A ring of 25 squares around 1/10 of a flux quantum

· · A B · · · ·
C D E F G H · ·
I J ○ K L M N ·
O P ○ Q R S T U
· V W X Y · · ·

A flux f = 1/10 threads the hole ○, and the lettered unit squares are field-free, with Neumann walls. Bound the lowest eigenvalue λ₁ of the continuum magnetic Laplacian.

Bounds, including those on the difference between two levels, are rounded outwards (lower ones down, upper ones up). Gaps and that difference come from the printed bounds.

For an upper bound, let ψ have constant modulus, and let its phase change only across the strips from the hole to the outside: W of length 1; AE, IJ and OP of length 2; KLMN of length 4; QRSTU of length 5. They add like resistors, to Σ1/length = 59/20, so λ₁ ≤ (π/5)²/(25×59/20) ≤ 0.00536.

From below, split ψ into its means on the squares and a remainder, which costs at least π². That gives 1/λ₁ ≤ 1/a + 1/π², where a is the lowest level of the squares' graph Laplacian, with the phase π/5 on VW. Less 0.002, that matrix has these Gaussian pivots:

square | neighbours | diagonal | pivot
A | B E | 1.998 | 1.998
B | A F | 1.998 | 1.497
C | D I | 1.998 | 1.998
D | C E J | 2.998 | 2.497
E | A D F | 2.998 | 1.930
F | B E G K | 3.998 | 2.408
G | F H L | 2.998 | 2.583
H | G M | 1.998 | 1.611
I | C J O | 2.998 | 2.367
J | D I P | 2.998 | 1.804
K | F L Q | 2.998 | 2.481
L | G K M R | 3.998 | 2.927
M | H L N S | 3.998 | 2.802
N | M T | 1.998 | 1.641
O | I P | 1.998 | 1.413
P | J O V | 2.998 | 1.236
Q | K R X | 2.998 | 2.475
R | L Q S Y | 3.998 | 2.962
S | M R T | 2.998 | 2.026
T | N S U | 2.998 | 1.579
U | T | 0.998 | 0.365
V | P W | 1.998 | 1.168
W | V X | 1.998 | 1.142
X | Q W Y | 2.998 | 1.408
Y | R X | 1.998 | 0.00015

All 25 are positive, so a > 0.002 and λ₁ ≥ 0.00199. On Crouzeix–Raviart triangles of diameter h:

h | edges | Liu's bound | linear Ritz | gap/Ritz | time
1 | 166 | 0.00220 | 0.00281 | 22% | 30 ms
1/2 | 632 | 0.00236 | 0.00261 | 9.6% | 60 ms
1/4 | 2464 | 0.002433 | 0.002531 | 3.9% | 0.1 s
1/8 | 9728 | 0.002461 | 0.002501 | 1.6% | 0.6 s

Given Liu's bound on a higher level, Lehmann–Goerisch with quartic elements encloses two.

f | graph bound | given | λ₁ | λ₂ | strips' bound
1/12 | 0.00138 | λ₃ ≥ 0.399 | 0.001726 to 0.001727 | 0.1561 to 0.1562 | π²/2655 ≤ 0.00372
1/10 | 0.00199 | λ₃ ≥ 0.396 | 0.002480 to 0.002481 | 0.1546 to 0.1547 | 4π²/7375 ≤ 0.00536
1/6 | 0.00548 | λ₃ ≥ 0.386 | 0.006802 to 0.006803 | 0.1464 to 0.1465 | 4π²/2655 ≤ 0.0149
1/4 | 0.0119 | λ₃ ≥ 0.376 | 0.01486 to 0.01487 | 0.1323 to 0.1324 | π²/295 ≤ 0.0335
1/3 | 0.0201 | λ₃ ≥ 0.369 | 0.02506 to 0.02507 | 0.1162 to 0.1163 | 16π²/2655 ≤ 0.0595
5/12 | 0.0282 | λ₃ ≥ 0.365 | 0.03525 to 0.03526 | 0.1018 to 0.1019 | 5π²/531 ≤ 0.0930
1/2 | 0.0320 | λ₃ ≥ 0.364 | 0.04020 to 0.04021 | 0.09543 to 0.09544 | 4π²/295 ≤ 0.134

At f = 1/2 they avoid crossing by 0.0552 to 0.0553, and the lower quartic state has these probabilities, in percent and uncertified:

  ·   · 3.8 4.5   ·   ·   ·   ·
1.1 1.7 3.3 4.7 5.8 6.6   ·   ·
0.7 0.7   ○ 5.0 5.8 6.8 7.5   ·
0.3 0.1   ○ 4.4 5.4 6.7 7.6 8.2
  · 0.2 1.2 3.3 4.6   ·   ·   ·